Weighted Anderson clusters for the spin-1 Heisenberg chain of corner-sharing pentagons

Each cell n ∈ ℤ has spins aₙ, bₙ, cₙ and dₙ of length 1 (ħ = 1), and

H = Σₙ [aₙ·bₙ + bₙ·dₙ + dₙ·aₙ₊₁ + 2 (aₙ·cₙ + cₙ·aₙ₊₁)].

Bound the ground-state energy per cell, e, by sharing each coupling among its copies in a finite cluster, equally and then optimally.

Gaps come from the printed, rounded bounds.

If the translates of K add up to H, then e is at least K's lowest level. All bounds are verified and rounded outwards. On the consecutive sites a₁, b₁, c₁, d₁, a₂ (written a₁…a₂), equal shares give

K = a₁·b₁ + b₁·d₁ + d₁·a₂ + 2 (a₁·c₁ + c₁·a₂).

The lowest sectors of K begin at −9.2421 for total spin 0 (6 multiplets), −8.355 for 1 (15), −6.545 for 2 (15) and −3.843 for 3 (10). The lowest is a root of λ⁴ + 14λ³ + 36λ² − 91λ − 160. So e ≥ −9.243.

On a₁…b₂, equal shares give

K = (1/2) (a₁·b₁ + a₂·b₂) + b₁·d₁ + d₁·a₂ + 2 (a₁·c₁ + c₁·a₂).

The lowest sectors of K begin at −9.1313 for total spin 0 (15 multiplets), −8.902 for 1 (36), −8.252 for 2 (40) and −6.535 for 3 (29). So e ≥ −9.132.

The lowest multiplet has ⟨a₁·b₁⟩ = 0.43 and ⟨a₂·b₂⟩ = −1.45. To first order, moving part of a positive coupling to a copy with a higher mean raises the level. Optimizing and rounding gives

K = 0.62 a₁·b₁ + 0.38 a₂·b₂ + b₁·d₁ + d₁·a₂ + 2 a₁·c₁ + 2 c₁·a₂.

The lowest sectors of K begin at −8.911 for total spin 0, −8.9235 for 1, −8.214 for 2 and −6.493 for 3. So e ≥ −8.924. This cluster's −8.922 in the table below uses the shares before rounding.

Matrix-product states of bond dimension χ give e ≤ −7.130 (χ = 2), −7.672 (χ = 4), −7.782 (χ = 8), −7.901 (χ = 16), −7.950 (χ = 32) and −7.951 (χ = 48). For 8 of the 13 clusters tried, picked by their results, the table has the lower bound with equal shares, that level's total spin, and the bound with optimized shares. A gap is the distance to −7.951 as a fraction of |e| ≈ 7.951.

cluster | spins | states | equal shares | total spin | gap | optimized | gap | time
a₁…a₂ | 5 | 243 | −9.243 | 0 | 16% | −9.243 | 16% | 0.01 s
a₁…b₂ | 6 | 729 | −9.132 | 0 | 15% | −8.922 | 12% | 0.03 s
a₁…c₂ | 7 | 2187 | −8.563 | 1 | 7.7% | −8.500 | 6.9% | 0.06 s
b₁…d₂ | 7 | 2187 | −9.193 | 1 | 16% | −9.193 | 16% | 0.03 s
c₁…a₃ | 7 | 2187 | −8.563 | 1 | 7.7% | −8.500 | 6.9% | 0.07 s
d₁…b₃ | 7 | 2187 | −9.326 | 1 | 17% | −8.842 | 11% | 0.06 s
a₁…d₂ | 8 | 6561 | −8.715 | 1 | 9.6% | −8.500 | 6.9% | 0.2 s
a₁…a₃ | 9 | 19683 | −8.481 | 0 | 6.7% | −8.301 | 4.4% | 0.6 s

So −8.301 ≤ e ≤ −7.951. The lower bound comes from the row a₁…a₃, by a separate certificate that is not printed. The cluster b₁…d₂, which cuts a₁·b₁, a₁·c₁ on the left and d₂·a₃, c₂·a₃ on the right, leaves an optimized gap of 1.242, which is 2.3 times the 0.549 of a₁…c₂, which cuts d₀·a₁, c₀·a₁ on the left and b₂·d₂, c₂·a₃ on the right. On a₁…c₂ optimizing gains 0.063. With the rest kept equal, reweighting aₙ·bₙ alone recovers 98% of the unrounded gain; aₙ·cₙ alone, 54% (separate gains need not add up).

On a₁…a₃, the rounded shares below, listed from left to right, prove e ≥ −8.302. This cluster's −8.301 in the table above uses the shares before rounding. At the optimum, some state of the lowest level gives all copies of a term one mean. The means are uncertified.

term | copies' means at equal shares | new shares | common mean at the optimum | trial state
aₙ·bₙ | −0.90, −0.45 | 0.34, 0.66 | −0.648 | −0.372
bₙ·dₙ | −1.60, −1.60 | 0.5, 0.5 | −1.613 | −1.906
dₙ·aₙ₊₁ | −0.45, −0.90 | 0.66, 0.34 | −0.648 | −0.372
aₙ·cₙ | −1.51, −1.25 | 0.6, 1.4 | −1.348 | −1.325
cₙ·aₙ₊₁ | −1.25, −1.51 | 1.4, 0.6 | −1.348 | −1.325

With coupling J on aₙ·cₙ and cₙ·aₙ₊₁, the cluster a₁…b₂ has these rounded best shares. The upper bounds use χ ≤ 16.

J | equal-share bound | shares of aₙ·bₙ | e ≥ | e ≤
0.5 | −5.024 | 0.52, 0.48 | −5.024 | −4.548
1 | −6.239 | 0.525, 0.475 | −6.194 | −5.474
3 | −12.085 | 0.7, 0.3 | −11.813 | −10.578
4 | −15.057 | 0.75, 0.25 | −14.747 | −13.304